Random springs in a harmonic rock-salt lattice: the zero-point energy

Atoms of mass 1 (A) and 2 (B) on the infinite rock-salt lattice (simple cubic, with A and B sites alternating) have one displacement x each. An A site (1/2 of all) has 6 neighbours, and a B site has 6 neighbours. A bond costs ½K(x_i − x_j)², with K = 1. Independently, with probability 1/2, each bond has its stiffness multiplied by 4.
Bound the quantum ground-state energy per atom, e, with ħ = 1.

Bounds and ranges, including those in percent, are rounded outwards (lower ends down, upper ends up). Gaps and other percentages come from the printed bounds.

Let ξ = 1 or 4 be the factor on a bond's stiffness, so that ξ_k = ⟨ξᵏ⟩ = 5/2, 17/2, 65/2, 257/2. With D the force-constant matrix in mass-weighted coordinates, e = ½ tr √D per atom. This is 1.01975 to 1.01979 if every ξ = 1, and 2.03950 to 2.03958 if every ξ = 4. It is jointly concave in the ξ's and, as a trace norm, jointly convex in their square roots. By Jensen's inequality, the uniform crystal with ξ = 5/2 gives e ≤ 1.6125, and that with ξ = 9/4 = ⟨√ξ⟩² gives e ≥ 1.5296. The latter is also the energy of two pure domains, up to rounding.

At most μ₀ = 1 mode per atom can have ω > 0. The moments μ_k = tr Dᵏ per atom are sums over closed walks on the springs. Staying on one has the weight K(1/m_i + 1/m_j), and stepping to another at the same atom ±K/m. Using one bond j times brings a factor ξ_j:
μ₁ = (9/2)ξ₁ = 45/4
μ₂ = (27/4)ξ₂ + (75/4)ξ₁² = 2793/16
μ₃ = (81/8)ξ₃ + (675/8)ξ₁ξ₂ + (135/2)ξ₁³ = 101655/32
μ₄ = (243/16)ξ₄ + (675/4)ξ₁ξ₃ + (1605/16)ξ₂² + (1215/2)ξ₁²ξ₂ + (789/4)ξ₁⁴ = 503109/8

Now 2e sums ω over the modes, and μ_k sums ω²ᵏ. By Hölder's inequality, e ≤ ½√(μ₀μ₁) ≤ 1.6771 and e ≥ ½√(μ₁³/μ₂) ≥ 1.4279. Polynomials that are nonnegative for ω ≥ 0 and have no odd power beyond ω, summed over the modes, do better:
(ω − 3)²(ω − 4)²(ω² + 14ω + 61) = ω⁶ − 62ω⁴ + 2245ω² − 8232ω + 8784 ≥ 0, so 16464e ≤ 8784μ₀ + 2245μ₁ − 62μ₂ + μ₃, or e ≤ 1.6032.
ω(ω − 3)²(ω − 5)²(79ω³ + 1264ω² + 7201ω + 15360) = 79ω⁸ − 5597ω⁶ + 145549ω⁴ − 2066175ω² + 3456000ω ≥ 0, so 6912000e ≥ 2066175μ₁ − 145549μ₂ + 5597μ₃ − 79μ₄, or e ≥ 1.5406.

Such polynomials with n double roots need the moments up to μ_2n, and the best roots are Gauss nodes. The moments are exact, from an expansion in the fluctuations of ξ with the listed number of terms.
n | μ_2n/μ_(2n−1) | terms | e ≥ | e ≤ | gap/upper bound | seconds from n − 1 to n
2 | 19.8 | 524 | 1.549 | 1.598 | 3.1% | 0.006
3 | 21.7 | 6580 | 1.5760 | 1.5907 | 0.92% | 0.02
4 | 22.9 | 79930 | 1.5823 | 1.5888 | 0.41% | 0.3
5 | 23.8 | 954486 | 1.58512 | 1.58811 | 0.19% | 5
In all, 1.58512 ≤ e ≤ 1.58811.

The random mixture lies 3.6% to 3.9% above two pure domains. At other probabilities, with n = 4:
probability | μ₁ | μ₂ | e ≥ | e ≤ | excess over domains
0.1 | 5.85 | 48.5625 | 1.1395 | 1.1458 | 1.5% to 2.2%
0.25 | 7.875 | 89.484375 | 1.3148 | 1.3222 | 3.1% to 3.8%
0.75 | 14.625 | 280.73 | 1.8212 | 1.8263 | 2.0% to 2.4%
0.9 | 16.65 | 354.5625 | 1.9528 | 1.9572 | 0.7% to 1.1%